XY network of six spins with a uniform cavity mode

With Pauli matrices X, Y, Z, and no cut-off on the quanta, whose energy is the unit,
H = h + a†a + gV(a + a†), g = 0.4,
h = 0.25(X₁ + X₂ + X₃ + X₄ + X₅ + X₆) + 0.25(X₁X₂ + Y₁Y₂ + X₁X₅ + Y₁Y₅ + X₂X₃ + Y₂Y₃ + X₂X₆ + Y₂Y₆ + X₃X₄ + Y₃Y₄ + X₃X₆ + Y₃Y₆ + X₄X₅ + Y₄Y₅ + X₄X₆ + Y₄Y₆),
V = X₁ + X₂ + X₃ + X₄ + X₅ + X₆.
Enclose the lowest energy E.

Bounds are rounded outwards (lower ones down, upper ones up). Gaps come from the printed numbers.

h has the lowest level −1.930. With |A|² = A†A, dropping |a + gV|² leaves h − 0.16V² ≥ −5.367, where
V² = 6 + 2(X₁X₂ + X₁X₃ + X₁X₄ + X₁X₅ + X₁X₆ + X₂X₃ + X₂X₄ + X₂X₅ + X₂X₆ + X₃X₄ + X₃X₅ + X₃X₆ + X₄X₅ + X₄X₆ + X₅X₆).
The bound ignores the commutators
C = [h, V] = −0.5i(Y₁Z₂ + Z₁Y₂ + Y₁Z₅ + Z₁Y₅ + Y₂Z₃ + Z₂Y₃ + Y₂Z₆ + Z₂Y₆ + Y₃Z₄ + Z₃Y₄ + Y₃Z₆ + Z₃Y₆ + Y₄Z₅ + Z₄Y₅ + Y₄Z₆ + Z₄Y₆),
D = [V, C] = −2(Y₁Y₂ − Z₁Z₂ + Y₁Y₅ − Z₁Z₅ + Y₂Y₃ − Z₂Z₃ + Y₂Y₆ − Z₂Z₆ + Y₃Y₄ − Z₃Z₄ + Y₃Y₆ − Z₃Z₆ + Y₄Y₅ − Z₄Z₅ + Y₄Y₆ − Z₄Z₆),
C†C = 4 + 0.5(X₁X₂ + Y₁Y₃ + Z₁Z₃ + Y₁Y₄ + Z₁Z₄ + X₁X₅ + Y₁Y₆ + Z₁Z₆ + X₂X₃ + Y₂Y₃ + Z₂Z₃ + Y₂Y₅ + Z₂Z₅ + X₂X₆ + Y₂Y₆ + Z₂Z₆ + X₃X₄ + Y₃Y₄ + Z₃Z₄ + Y₃Y₅ + Z₃Z₅ + X₃X₆ + X₄X₅ + X₄X₆ + Y₄Y₆ + Z₄Z₆ + Y₅Y₆ + Z₅Z₆) + Y₂Y₄ + Z₂Z₄ + Y₃Y₆ + Z₃Z₆ + 0.5(Y₁Z₂Y₃Z₄ + Y₁Z₂Z₃Y₄ + Z₁Y₂Y₃Z₄ + Z₁Y₂Z₃Y₄ + Y₁Y₂Z₃Z₅ + Y₁Z₂Y₃Z₅ + Z₁Y₂Z₃Y₅ + Z₁Z₂Y₃Y₅ + Y₁Z₂Y₃Z₆ + Y₁Z₂Z₃Y₆ + Z₁Y₂Y₃Z₆ + Z₁Y₂Z₃Y₆ + Y₁Z₂Y₄Z₅ + Y₁Z₂Z₄Y₅ + Z₁Y₂Y₄Z₅ + Z₁Y₂Z₄Y₅ + Y₁Z₂Y₄Z₆ + Y₁Z₂Z₄Y₆ + Z₁Y₂Y₄Z₆ + Z₁Y₂Z₄Y₆ + Y₁Y₂Z₅Z₆ + Y₁Z₂Z₅Y₆ + Z₁Y₂Y₅Z₆ + Z₁Z₂Y₅Y₆ + Y₁Y₃Z₄Z₅ + Y₁Z₃Y₄Z₅ + Z₁Y₃Z₄Y₅ + Z₁Z₃Y₄Y₅ + Y₁Y₃Z₅Z₆ + Y₁Z₃Z₅Y₆ + Z₁Y₃Y₅Z₆ + Z₁Z₃Y₅Y₆ + Y₁Y₄Z₅Z₆ + Y₁Z₄Z₅Y₆ + Z₁Y₄Y₅Z₆ + Z₁Z₄Y₅Y₆ + Y₂Z₃Y₄Z₅ + Y₂Z₃Z₄Y₅ + Z₂Y₃Y₄Z₅ + Z₂Y₃Z₄Y₅ + Y₂Y₃Z₄Z₆ + Y₂Z₃Z₄Y₆ + Z₂Y₃Y₄Z₆ + Z₂Z₃Y₄Y₆ + Y₂Y₄Z₅Z₆ + Y₂Z₄Y₅Z₆ + Z₂Y₄Z₅Y₆ + Z₂Z₄Y₅Y₆ + Y₃Y₄Z₅Z₆ + Y₃Z₄Y₅Z₆ + Z₃Y₄Z₅Y₆ + Z₃Z₄Y₅Y₆) + Y₂Z₃Y₄Z₆ + Z₂Y₃Z₄Y₆.

Eigenstates have ⟨[H, Va]⟩ = ⟨(C − V)a − gV²⟩ = 0. Adding cg times this and its adjoint turns the square into |a + g(1 − c)V − gcC|², and leaves h − g²[(1 + c²)V² − c(1 − c)D + c²C†C]. Its lowest level, a lower bound on E for any c, is at least −5.363 at c = 0.01, −5.360 at 0.02, −5.358 at 0.03, −5.360 at 0.05 and −5.394 at 0.1 (near the best of eleven values tried, 10 ms in all). For c = 0.03 the operator is
h − 0.160144V² + 0.004656D − 0.000144C†C.

The adiabatic bound works with the coordinate q = (a + a†)/2 instead. The zero-point energy of an oscillator of frequency κ gives a†a ≥ (1 − κ²)q² − (1 − κ)/2, and what is left can be minimized at each q. The lowest level of h + 0.8qV is concave in q, so it lies above its chords, and its slope is at most 4.8 in size. At q = −2.8, −2.4, …, 2.8 it is at least −10.017, −8.115, −6.226, −4.367, −2.902, −2.202, −1.772, −1.931, −2.559, −3.59, −5.407, −7.286, −9.184, −11.089, −12.999. With κ = 0.05 the worst piece is 0.341 − 4.7625q + 0.9975q² − 0.475, at q ≈ 2.387, so E ≥ −5.819. A finer and wider grid gives −5.819 at κ = 0.05, and a coherent state at q = 2.4 gives E ≤ −5.328.

Ritz gives −2.367 with 1 quantum, −2.846 with 2, −4.074 with 4, −5.083 with 8 and −5.33150 with 16. From below, E ≥ x if every 64×64 pivot Fₙ = h + n − x − (n + 1)g²VFₙ₊₁⁻¹V is positive, where a completed square shows Fₙ ≥ n/2 for large n. With that and Ritz at 40 quanta, E is in [−5.3322227, −5.3322226] (0.1 s). Relative to the shift from h's level (≈ 3.40) the gaps are 1.0% (square), 0.76% (commutator) and 14% (adiabatic).

uncertified means | h | V² | D | C†C
lowest level at c = 0 | 0.28 | 35.26 | 3.39 | 7.88
at c = 0.03 | 0.29 | 35.37 | 3.14 | 7.90
Ritz state, with ⟨a†a⟩ ≈ 5.7 | 0.35 | 35.65 | 2.30 | 8.00

As g varies, with the lower bounds on the left:
g | square | commutator (c) | adiabatic (κ) | E | coherent state
0.1 | −1.972 | −1.971 (0.1) | −2.135 (0.8) | [−1.969, −1.968] | −1.967
0.2 | −2.097 | −2.093 (0.1) | −2.369 (0.6) | [−2.085, −2.084] | −2.080
0.3 | −2.951 | −2.934 (0.05) | −3.351 (0.1) | [−2.884, −2.883] | −2.867
0.4 | −5.367 | −5.358 (0.03) | −5.819 (0.05) | [−5.333, −5.332] | −5.328
0.6 | −12.505 | −12.502 (0.01) | −12.990 (0) | [−12.491, −12.490] | −12.480
0.8 | −22.565 | −22.563 (0.01) | −23.057 (0) | [−22.557, −22.556] | −22.554